Temple and Schur bounds for V₅ as a 5-site fragment of the square lattice

Sites 1, 3, 4, 5 are V³⁺ (s = 1); site 2 is V⁴⁺ (s = 1/2). H = Σ J Sᵢ·Sⱼ over 5 bonds (model values, cm⁻¹):
J = 26 on 1–4, 4–5
J = 24 on 1–2
J = 20 on 2–3, 2–5
Bound E(S), the lowest energy of total spin S, and find the ground state's spin.

Bounds are rounded outwards (lower ones down, upper ones up), and the squared elements w and the terms of Schur's sum are rounded up. Errors and differences come from the printed numbers.

With S(…) summing spins, H is H₀ = 26 S(1,5)·S₄ + 20 S(1,3,4,5)·S₂ plus V = 4 S₁·S₂ − 20 S₂·S₄. If S(1,5), S(1,4,5) and S(1,3,4,5) have spins a, b and c, H₀ has Kambe's levels ε = −13 a(a+1) + 13 b(b+1) − 10 c(c+1) + 10 S(S+1) − 33.5. Piece by piece,
  4 S₁·S₂ ≥ −4×(1/2)×(1 + 1) = −4
  −20 S₂·S₄ ≥ −20×(1/2)×1 = −10
So V ≥ −4 − 10 = −14.

By Weyl, a sector's nth level is at least its nth ε − 14; ρ is this bound for n = 2. Its first Kambe state has ⟨H⟩ = η ≥ E, where each bond of V adds J × projection factors × the dot product of the groups it joins. V's squared elements w to other states follow from 6j symbols, and only nonzero ones are listed. Temple gives E ≥ η − Σw/(ρ − η) if η < ρ. The Schur complement gives E ≥ L if L < ρ and Σ w/(ε − 14 − L) ≤ η − L.

S = 3/2, 12 multiplets: (a, b, c) = (2, 1, 2) at ε = −108, (2, 1, 1) at −68, (1, 1, 2) at −56, (2, 2, 2) at −56, …
  η = −108 + 4×(3/8)×(−3/2) − 20×(−1/4)×(−3/2) = −117.75, and ρ = −82.
  To (2, 1, 1) at −68: w = (3×4 + 2×20)²×5/256 < 52.82
  To (1, 1, 2) at −56: w = 4²×15/256 = 0.9375
  To (2, 2, 2) at −56: w = (4 + 2×20)²×27/1280 < 40.84
  To (1, 0, 1) at −42: w = 4²×25/144 < 2.778
  To (1, 1, 1) at −16: w = 4²×25/768 < 0.5209
  To (2, 2, 1) at −16: w = (4 + 2×20)²×3/1280 = 4.5375
  To (1, 2, 2) at −4: w = 4²×1/1280 = 0.0125
  To (1, 2, 1) at 36: w = 4²×1/11520 < 0.001389
  Temple: E ≥ −117.75 − 102.447789/35.75 ≥ −120.62.
  Schur: L = −120.08 works, as 52.82/38.08 + 0.9375/50.08 + 40.84/50.08 + 2.778/64.08 + 0.5209/90.08 + 4.5375/90.08 + 0.0125/102.08 + 0.001389/142.08 ≤ 1.388 + 0.019 + 0.816 + 0.044 + 0.006 + 0.051 + 0.001 + 0.001 = 2.326 ≤ 2.33.

S = 1/2, 9 multiplets: (a, b, c) = (2, 1, 1) at ε = −98, (2, 1, 0) at −78, (1, 0, 1) at −72, (1, 1, 1) at −46, …
  η = −98 + 4×(3/8)×(−1) − 20×(−1/4)×(−1) = −104.5, and ρ = −92.
  To (2, 1, 0) at −78: w = (3×4 + 2×20)²×1/32 = 84.5
  To (1, 0, 1) at −72: w = 4²×5/36 < 2.223
  To (1, 1, 1) at −46: w = 4²×5/192 < 0.4167
  To (2, 2, 1) at −46: w = (4 + 2×20)²×3/64 = 90.75
  To (1, 1, 0) at −26: w = 4²×5/96 < 0.8334
  To (1, 2, 1) at 6: w = 4²×1/576 < 0.02778
  Temple: E ≥ −104.5 − 178.75088/12.5 ≥ −118.81, worse than Weyl's −112.
  Schur: L = −110.88 works, as 84.5/18.88 + 2.223/24.88 + 0.4167/50.88 + 90.75/50.88 + 0.8334/70.88 + 0.02778/102.88 ≤ 4.476 + 0.09 + 0.009 + 1.784 + 0.012 + 0.001 = 6.372 ≤ 6.38.

Diagonalization certifies −119.12069 ≤ E(3/2) ≤ −119.12068. Errors from that upper end, relative to η − E ≈ −117.75 + 119.12068 = 1.37068, with Schur and Ritz keeping the lowest Kambe states exactly:
  Weyl: ≥ −122 (210%)
  Temple: ≥ −120.62 (109%)
  1 state: ≥ −120.08 (70%), ≤ −117.75 (100%)
  2 states: ≥ −119.27 (11%), ≤ −118.72 (29%)
  4 states: ≥ −119.135 (1.0%), ≤ −119.063 (4.2%)
  5 states: ≥ −119.1251 (0.32%), ≤ −119.095 (1.9%)
  9 states: ≥ −119.12071 (<0.01%), ≤ −119.12056 (<0.01%)
Second-order perturbation theory, −117.75 − 52.82/40 − 0.9375/52 − 40.84/52 − 2.778/66 − 0.5209/92 − 4.5375/92 − 0.0125/104 − 0.001389/144 ≈ −119.97, is too low by 62% of η − E.

For other spins Weyl gives E(5/2) ≥ −80 from (2, 2, 3), E(7/2) ≥ −12 from (2, 3, 4), E(9/2) ≥ 78 from (2, 3, 4). So S = 3/2 is lowest, by between −110.88 + 119.12068 = 8.24068 and −104.5 + 119.12069 = 14.62069 cm⁻¹.